A lower bound worked in full for isocyanogen (CNCN), (4e, 4o)

The model geometry is linear, with these bond lengths in Å: C1–N1 1.16; C1–N2 1.31; C2–N2 1.19. H is the Coulomb Hamiltonian of 4 electrons in the 4 natural orbitals of a ¹A₁ CASSCF/cc-pVDZ solution, with 11 inner orbitals (9 a₁, 1 b₁, 1 b₂) kept full.

Orbitals (C2v labels; main atomic weights):
1 (b₁), 2 (b₂): π(C1–N1); N1 2p 53%, C1 2p 44%
3 (b₁), 4 (b₂): π*(C1–N1); C1 2p 48%, N1 2p 46%

With E_pq = Σ_σ a†_pσ a_qσ, and leaving out the constant energy of the nuclei and inner orbitals, H = Σ h_pq E_pq + ½ Σ (pq|rs)(E_pq E_rs − δ_qr E_ps). The integrals below, rounded to whole millihartrees (mEh), define this finite model, whose lower bounds say nothing about the continuum. Those not related to them by permutation symmetry are zero.
h₁₁ = −1990, h₂₂ = −1990, h₃₃ = −1592, h₄₄ = −1592, h₁₃ = 139, h₂₄ = −139
(11|11) = 529, (22|22) = 529, (33|33) = 570, (44|44) = 570, (11|22) = 486, (11|33) = 534, (11|44) = 496, (22|33) = 496, (22|44) = 534, (33|44) = 525
(12|12) = 21, (13|13) = 160, (14|14) = 15, (23|23) = 15, (24|24) = 160, (34|34) = 22
(11|13) = −51, (11|24) = 45, (12|14) = 3, (12|23) = −3, (12|34) = −19, (13|22) = −45, (13|24) = −130, (13|33) = −49, (13|44) = −43, (14|23) = −15, (14|34) = −3, (22|24) = 51, (23|34) = 3, (24|33) = 43, (24|44) = 49

Enclose its lowest singlet energy E by a trial state and a certificate short enough to check.

Energy bounds are rounded outwards (lower ones down, upper ones up), and floors on eigenvalues and the certificate's constant are rounded down. Gaps come from the printed energies.

The determinant Φ with occupations |2200⟩ has E₀ = 2h₁₁ + 2h₂₂ + (11|11) + (22|22) + 4(11|22) − 2(12|12) = −5000. These orthogonal functions have its spin:
E₃₁E₄₂Φ, with squared norm 4 and coupling to Φ 4(13|24) − 2(14|23) = −490
E₃₁²Φ/2, with coupling to Φ (13|13) = 160, lies −2h₁₁ + 2h₃₃ − (11|11) + (33|33) − 4(11|22) + 4(22|33) + 2(12|12) − 2(23|23) = 889 above it
E₄₂²Φ/2, with coupling to Φ (24|24) = 160
E₃₁²E₄₂²Φ/4, with coupling to Φ 0
On Φ and these, H − E₀ has the lower triangle [0; −490, 4762; 160, −482, 889; 160, −482, 0, 889; 0, −490, 160, 160, 1828]. The coefficients 1, 0.07, −0.13, −0.13, 0.04 give E ≤ −5000 − 84.0204/1.055 ≤ −5079.64. Full CI, which is numerically exact, gives E ≤ −5081.934, so the correlation energy E₀ − E is 81.934 mEh.

On 4 electrons, H is a sum over pairs of K = (h + h′)/3 + v, where h and h′ act on the pair's two electrons and v is their repulsion. A singlet has on average 3 singlet and 3 triplet pairs. Each costs at least K's lowest eigenvalue for its spin (the D condition). The normalized pair 11 has 2×(−1990)/3 + 529 = −797.7, and 12 has (−1990 − 1990)/3 + 486 ± 21. Here are K's blocks, as rounded lower triangles, each with a floor on its eigenvalues that was proved by exact elimination.
Singlet 11, 13, 22, 24, 33, 44: [−797.7; −6.6, −500.0; 21.0, −4.2, −797.7; 4.2, −34.0, 6.6, −500.0; 160.0, −3.8, 15.0, 4.2, −491.3; 15.0, −4.2, 160.0, 3.8, 22.0, −491.3] ≥ −876.6
Singlet 12, 14, 23, 34: [−819.7; 1.7, −683.0; −1.7, −149.0, −683.0; −145.0, 0.3, −0.3, −514.3] ≥ −877.6
Triplet 12, 14, 23, 34: [−861.7; −4.3, −713.0; −4.3, 111.0, −713.0; −115.0, 6.3, 6.3, −558.3] ≥ −900.4
Triplet 13, 24: [−820.0; −4.0, −820.0] ≥ −824.0
So E ≥ −3×877.6 − 3×900.4 = −5334.0, a gap of 308% of the correlation energy.

Holes give the Q condition. The full shell has the Fock elements F₁₁ = −1990 + 529 + 2×486 − 21 + 2×534 − 160 + 2×496 − 15 = 1375, F₂₂ = −1990 + 529 + 2×486 − 21 + 2×496 − 15 + 2×534 − 160 = 1375, F₃₃ = −1592 + 570 + 2×534 − 160 + 2×496 − 15 + 2×525 − 22 = 1891, F₄₄ = −1592 + 570 + 2×496 − 15 + 2×534 − 160 + 2×525 − 22 = 1891, F₁₃ = −131 and F₂₄ = 131, and the energy tr(h + F) = −632. Its 4 holes have −F for h and the same repulsion, and form 3 singlet and 3 triplet pairs.
Singlet 11, 13, 22, 24, 33, 44: [−387.7; −10.4, −394.7; 21.0, −4.2, −387.7; 4.2, −34.0, 10.4, −394.7; 160.0, −7.5, 15.0, 4.2, −690.7; 15.0, −4.2, 160.0, 7.5, 22.0, −690.7] ≥ −770.8
Singlet 12, 14, 23, 34: [−409.7; 4.3, −577.7; −4.3, −149.0, −577.7; −145.0, −2.3, 2.3, −713.7] ≥ −771.8
Triplet 12, 14, 23, 34: [−451.7; −1.7, −607.7; −1.7, 111.0, −607.7; −115.0, 3.7, 3.7, −757.7] ≥ −796.2
Triplet 13, 24: [−714.7; −4.0, −714.7] ≥ −718.7
So E ≥ −632 − 3×771.8 − 3×796.2 = −5336.0, a gap of 310%.

Subtracting squares first does better. Let γ_pq = ⟨E_pq⟩ and Γ_pq,rs = Σ_στ ⟨a†_pσ a†_qτ a_sτ a_rσ⟩ = Γ_qp,sr = Γ_rs,pq in a real state, so that ⟨H⟩ = Σ h_pq γ_pq + ½ Σ (pr|qs) Γ_pq,rs. ‖B‖² is ⟨B†B⟩ summed over any spin components, P†_pq = a†_p↑a†_q↓ + a†_q↑a†_p↓ (one term if p = q), and σ_pq = a†_p σ a_q with Pauli's matrices.
s₁ = ‖E₂₄ − 0.99E₁₃ + 0.3E₄₂ − 0.3E₃₁‖² = 0.09γ₁₁ + 0.09γ₂₂ + 0.9801γ₃₃ + γ₄₄ + 1.0701Γ₁₃,₃₁ + 1.09Γ₂₄,₄₂ + 0.594Γ₁₁,₃₃ − 1.194Γ₁₂,₃₄ − 2.16Γ₁₄,₃₂ + 0.6Γ₂₂,₄₄
s₂ = ‖P†₁₁ + 0.21P†₂₂ + 0.16P†₃₃ + 0.08P†₄₄‖² = 1.0761 − γ₁₁ − 0.0441γ₂₂ − 0.0256γ₃₃ − 0.0064γ₄₄ + 0.5Γ₁₁,₁₁ + 0.02205Γ₂₂,₂₂ + 0.0128Γ₃₃,₃₃ + 0.0032Γ₄₄,₄₄ + 0.21Γ₁₁,₂₂ + 0.16Γ₁₁,₃₃ + 0.08Γ₁₁,₄₄ + 0.0336Γ₂₂,₃₃ + 0.0168Γ₂₂,₄₄ + 0.0128Γ₃₃,₄₄
s₃ = ‖E₃₄ − 0.98E₁₂ − 0.25E₁₄‖² = 0.9604γ₂₂ + 1.0625γ₄₄ + 0.49γ₂₄ + 0.9604Γ₁₂,₂₁ + 0.0625Γ₁₄,₄₁ + Γ₃₄,₄₃ + 0.49Γ₁₂,₄₁ − 1.96Γ₁₄,₂₃ − 0.5Γ₁₄,₄₃
s₄ = ‖P†₂₂ − 0.22P†₁₁ + 0.13P†₄₄ + 0.02P†₃₃‖² = 1.0657 − 0.0484γ₁₁ − γ₂₂ − 0.0004γ₃₃ − 0.0169γ₄₄ + 0.0242Γ₁₁,₁₁ + 0.5Γ₂₂,₂₂ + 0.0002Γ₃₃,₃₃ + 0.00845Γ₄₄,₄₄ − 0.22Γ₁₁,₂₂ − 0.0044Γ₁₁,₃₃ − 0.0286Γ₁₁,₄₄ + 0.02Γ₂₂,₃₃ + 0.13Γ₂₂,₄₄ + 0.0026Γ₃₃,₄₄
s₅ = ‖E₂₃ − 0.16E₂₁‖² = 0.0256γ₁₁ + γ₃₃ − 0.32γ₁₃ + 0.0256Γ₁₂,₂₁ + Γ₂₃,₃₂ − 0.32Γ₁₂,₂₃
s₆ = ‖E₁₃ + 0.99E₂₄ − 0.03E₃₁ − 0.03E₄₂‖² = 0.0009γ₁₁ + 0.0009γ₂₂ + γ₃₃ + 0.9801γ₄₄ + 1.0009Γ₁₃,₃₁ + 0.981Γ₂₄,₄₂ − 0.06Γ₁₁,₃₃ − 0.1194Γ₁₂,₃₄ + 1.9818Γ₁₄,₃₂ − 0.0594Γ₂₂,₄₄
s₇ = ‖σ₂₄ − 0.5σ₁₃ − 0.16σ₄₂ + 0.1σ₃₁‖² = 0.03γ₁₁ + 0.0768γ₂₂ + 0.75γ₃₃ + 3γ₄₄ − 0.52Γ₁₃,₁₃ − 0.26Γ₁₃,₃₁ − 2.0512Γ₂₄,₂₄ − 1.0256Γ₂₄,₄₂ + 0.3Γ₁₁,₃₃ − 0.36Γ₁₂,₃₄ − 0.72Γ₁₂,₄₃ + 2.064Γ₁₄,₂₃ + 1.032Γ₁₄,₃₂ + 0.96Γ₂₂,₄₄
s₈ = ‖E₁₄ − 0.17E₁₂ + 0.08E₃₄‖² = 0.0289γ₂₂ + 1.0064γ₄₄ − 0.34γ₂₄ + 0.0289Γ₁₂,₂₁ + Γ₁₄,₄₁ + 0.0064Γ₃₄,₄₃ − 0.34Γ₁₂,₄₁ − 0.0272Γ₁₄,₂₃ + 0.16Γ₁₄,₄₃

In ⟨H⟩ − 189.4s₁ − 107s₂ − 44.7s₃ − 19s₄ − 32.2s₅ − 65s₆ − 35s₇ − 25s₈, these coefficients change:
constant: −1.0761×107 − 1.0657×19 ≥ −135.4
γ₁₁: −1990 − 0.09×189.4 + 107 + 0.0484×19 − 0.0256×32.2 − 0.0009×65 − 0.03×35 ≈ −1901.06
γ₂₂: −1990 − 0.09×189.4 + 0.0441×107 − 0.9604×44.7 + 19 − 0.0009×65 − 0.0768×35 − 0.0289×25 ≈ −2029.73
γ₃₃: −1592 − 0.9801×189.4 + 0.0256×107 + 0.0004×19 − 32.2 − 65 − 0.75×35 ≈ −1898.33
γ₄₄: −1592 − 189.4 + 0.0064×107 − 1.0625×44.7 + 0.0169×19 − 0.9801×65 − 3×35 − 1.0064×25 ≈ −2021.75
γ₁₃: 278 + 0.32×32.2 ≈ 288.3
γ₂₄: −278 − 0.49×44.7 + 0.34×25 ≈ −291.4
Γ₁₁,₁₁: 264.5 − 0.5×107 − 0.0242×19 ≈ 210.54
Γ₁₂,₂₁: 21 − 0.9604×44.7 − 0.0256×32.2 − 0.0289×25 ≈ −23.48
Γ₁₃,₁₃: 534 + 0.52×35 = 552.2
Γ₁₃,₃₁: 160 − 1.0701×189.4 − 1.0009×65 + 0.26×35 ≈ −98.64
Γ₁₄,₄₁: 15 − 0.0625×44.7 − 25 ≈ −12.79
Γ₂₂,₂₂: 264.5 − 0.02205×107 − 0.5×19 ≈ 252.64
Γ₂₃,₃₂: 15 − 32.2 = −17.2
Γ₂₄,₂₄: 534 + 2.0512×35 ≈ 605.79
Γ₂₄,₄₂: 160 − 1.09×189.4 − 0.981×65 + 1.0256×35 ≈ −74.32
Γ₃₃,₃₃: 285 − 0.0128×107 − 0.0002×19 ≈ 283.63
Γ₃₄,₄₃: 22 − 44.7 − 0.0064×25 = −22.86
Γ₄₄,₄₄: 285 − 0.0032×107 − 0.00845×19 ≈ 284.5
Γ₁₁,₂₂: 21 − 0.21×107 + 0.22×19 = 2.71
Γ₁₁,₃₃: 160 − 0.594×189.4 − 0.16×107 + 0.0044×19 + 0.06×65 − 0.3×35 = 23.86
Γ₁₁,₄₄: 15 − 0.08×107 + 0.0286×19 ≈ 6.98
Γ₁₂,₂₃: −6 + 0.32×32.2 ≈ 4.3
Γ₁₂,₃₄: −260 + 1.194×189.4 + 0.1194×65 + 0.36×35 ≈ −13.5
Γ₁₂,₄₁: 6 − 0.49×44.7 + 0.34×25 ≈ −7.4
Γ₁₂,₄₃: −30 + 0.72×35 = −4.8
Γ₁₄,₂₃: −38 + 1.96×44.7 − 2.064×35 + 0.0272×25 ≈ −21.95
Γ₁₄,₃₂: −260 + 2.16×189.4 − 1.9818×65 − 1.032×35 ≈ −15.83
Γ₁₄,₄₃: −6 + 0.5×44.7 − 0.16×25 = 12.35
Γ₂₂,₃₃: 15 − 0.0336×107 − 0.02×19 ≈ 11.02
Γ₂₂,₄₄: 160 − 0.6×189.4 − 0.0168×107 − 0.13×19 + 0.0594×65 − 0.96×35 ≈ 12.35
Γ₃₃,₄₄: 22 − 0.0128×107 − 0.0026×19 ≈ 20.58
Sharing each, unrounded, among its equal moments gives new integrals, and a new K.
Singlet 11, 13, 22, 24, 33, 44: [−846.29; −4.17, −812.90; 2.71, −4.24, −847.87; 4.24, −34.00, 3.44, −819.02; 23.86, −1.34, 11.02, 4.24, −698.30; 6.98, −4.24, 12.35, 0.61, 20.58, −778.84] ≥ −850.74
Singlet 12, 14, 23, 34: [−847.74; −7.27, −824.40; 5.20, −18.89, −830.55; −9.15, 11.23, −2.57, −804.56] ≥ −850.74
Triplet 12, 14, 23, 34: [−800.79; 0.13, −798.81; −0.90, −3.06, −796.15; −4.35, −1.12, 8.57, −758.84] ≥ −801.24
Triplet 13, 24: [−615.63; −4.00, −670.39] ≥ −670.69
So E ≥ −135.4 − 3×850.74 − 3×801.24 = −5091.34, a gap of 11%, and with the short trial state −5091.34 ≤ E ≤ −5079.64.

What each square buys, with the weights optimized afresh each time:
square | E ≥ with those up to it | E ≥ with all but it
s₁ | −5137.5 | −5314
s₂ | −5134.0 | −5131.3
s₃ | −5107.6 | −5127.4
s₄ | −5103.4 | −5100.7
s₅ | −5099.9 | −5100.8
s₆ | −5098.8 | −5098.9
s₇ | −5094.5 | −5098.8
s₈ | −5091.2 | −5094.5

A semidefinite program over all squares of aa, a†a† and a†a (DQG) certifies −5084.58 (a gap of 3.2%, in 0.02 s). Adding T1 and T2′, the sums of two squares of cubic operators whose three-electron terms cancel, gives −5082.727 (a gap of 0.97%, in 0.05 s).